The Hartree–Fock weight in triplet OF⁺, from energy moments

OF⁺ has a bond of 1.23 Å, with z pointing from O to F. Ĥ is the Coulomb Hamiltonian of 12 electrons (4 more are frozen) in 8 orbitals: 3σ² 4σ² 5σ² 1π⁴ 2π² of Hartree–Fock (ROHF) in cc-pVTZ, and the virtual combination closest to the STO-3G space. Its rounded integrals define a finite-basis problem, not the continuum one. Energies are in mEh, with totals counted from E(ROHF) = −173.745 Eh. The spin-averaged Fock levels are 3σ −2261 (65% on F), 4σ −1703 (61% on O), 5σ −1240 (53% on O), 1π −1214 (88% on F), 2π −751 (89% on O) and 6σ 0.4 (51% on O). Percentages are uncertified weights of orbitals on atoms and, below, of vectors in excitations i → a of the ROHF determinant (only the largest are listed).

ψ is the lowest of 96 ³A₂ states (in C₂v), with energy E₀. Bound w = |⟨Φ|ψ⟩|², for the ROHF determinant Φ, from its Lanczos coefficients a_k (diagonal) and b_k, which encode its energy moments, and a sharp floor under the second level. Bounds are rounded outwards. Widths are taken from the printed bounds; other table entries, intermediate steps and diagnostics use unrounded values.

As exceptions, (V/D)², the share of the variance and the share of the slack come from the printed numbers.

The second ³A₂ level (87% 1π → 2π), rounded down, is β = 192. A verified Cholesky factorization of Ĥ − β plus a rank-one term proves that only ψ lies below it (this step needs the whole matrix, and is not timed below). So w is Φ's whole weight below 192. These are the heaviest excitations in ψ, each with the norm V and mean energy D of its part of ĤΦ, and the first-order weight (V/D)² (all uncertified):
excitation | coupling V | energy D | (V/D)² | weight in ψ
5σ 1π → 2π 6σ | 219 | 1411 | 0.024 | 0.028
1π → 2π | 0 | – | 0 | 0.023
5σ² → 6σ² | 193 | 1582 | 0.015 | 0.0085
1π² → 2π² | 77 | 1380 | 0.0031 | 0.0043
4σ → 6σ | 64 | 1197 | 0.0029 | 0.0027

Their V² make up 63% of the variance, b₁² = 389.00². With a₁ = 0, Cantelli's inequality gives w ≥ 192²/(192² + 389.00²) ≈ 0.195. Next, a₂ = 2177.95, so the Ritz values are 1088.975 ∓ √(1088.975² + 389.00²) = −67.39 and 2245.34. As E₀ is below the first, averaging (Ĥ − 2245.34)² in Φ gives w ≤ (389.00² + 2245.34²)/2312.73² ≈ 0.971 (Gauss). For the other side, the pivots of the Lanczos matrix minus β start from d₁ = −192, with d₂ = 2177.95 − 192 + 389.00²/192 = 2774.1. Closing the chain with a* = β + b₂²/d₂ = 192 + 904.78²/2774.1 = 487.1 makes β an eigenvalue, with the levels −146.5, 192 and 2619.6 (Gauss–Radau) and the lowest eigenvector (1, −0.3767, 0.5379). No spectrum with these moments has less weight below β (Chebyshev–Markov–Stieltjes), so w ≥ 1/(1 + 0.3767² + 0.5379²) ≈ 0.698.

Repeating this for 10 steps (1 ms to find a_k and b_k), the lowest levels also enclose E₀ (Lehmann, Ritz). The last column uses the uncertified w = 0.92251:
k | a_k | b_k | d_k | a* | E₀ ≥ | E₀ ≤ | w ≥ | w ≤ | width/(1 − w)
1 | 0 | 389 | −192 | −596 | −788.2 | 0 | 0.195 | 1 | 10
2 | 2178 | 905 | 2774 | 487 | −146.6 | −67.3 | 0.698 | 0.971 | 3.5
3 | 2706 | 1346 | 2219 | 1008 | −96.4 | −77.1 | 0.866 | 0.959 | 1.2
4 | 2635 | 1710 | 1627 | 1989 | −89.5 | −80.8 | 0.899 | 0.950 | 0.66
5 | 3414 | 1683 | 1425 | 2180 | −87.6 | −83.4 | 0.910 | 0.940 | 0.39
6 | 3493 | 1333 | 1313 | 1545 | −86.8 | −85.1 | 0.915 | 0.930 | 0.19
7 | 2816 | 1182 | 1271 | 1291 | −86.36 | −85.75 | 0.9188 | 0.9251 | 0.081
8 | 3034 | 1650 | 1743 | 1753 | −86.20 | −85.93 | 0.9203 | 0.9235 | 0.041
9 | 3739 | 1017 | 1986 | 712 | −86.068 | −86.002 | 0.92189 | 0.92277 | 0.011
10 | 1990 | 972 | 1277 | 932 | −86.039 | −86.018 | 0.92229 | 0.92259 | 0.0039

At k = 3, 61% of the slack is in the lower bound, whose spectrum puts 0.10 at 192. The true second level has no weight, and the heaviest excited levels have 0.037 at 249 (76% 1π → 2π), 0.0037 at 1103 (40% 5σ 1π → 2π 6σ) and 0.0079 at 1655 (32% 5σ² → 6σ²), uncertified. Lowering β to 53 or −30 would leave w ≥ 0.682 or 0.231. Knowing E₀ = −86.02 would give Eckart's w ≥ 192/278.02 ≈ 0.690, and Gordon's w ≤ 1/(1 + (86.02/389.00)²) ≈ 0.954, and then [0.891, 0.940] at k = 2, [0.913, 0.930] at k = 3 and [0.9180, 0.9250] at k = 4.

Varying O–F, with new orbitals each time:
O–F | b₁ | a₂ | b₂ | β | w ≥ (Cantelli) | w at k = 2 | w later | heaviest excitation
1.10 Å | 415 | 2711 | 1021 | 295 | 0.335 | [0.815, 0.979] | [0.9534, 0.9583] at k = 6 | 1.6% 1π 5σ → 2π 6σ
1.23 Å | 389 | 2178 | 905 | 192 | 0.195 | [0.698, 0.971] | [0.9203, 0.9235] at k = 8 | 2.8% 5σ 1π → 2π 6σ
1.40 Å | 343 | 1655 | 788 | 99 | 0.076 | [0.499, 0.962] | [0.8601, 0.8652] at k = 9 | 4.7% 1π → 2π
1.70 Å | 298 | 1254 | 750 | 11 | 0.001 | [0.149, 0.952] | [0.7909, 0.7960] at k = 12 | 6.8% 5σ² → 6σ²
2.00 Å | 276 | 1223 | 751 | −23 | none | [0.030, 0.956] | [0.7027, 0.7078] at k = 12 | 16% 5σ → 6σ

So w falls at each step from 1.10 Å to 2.00 Å.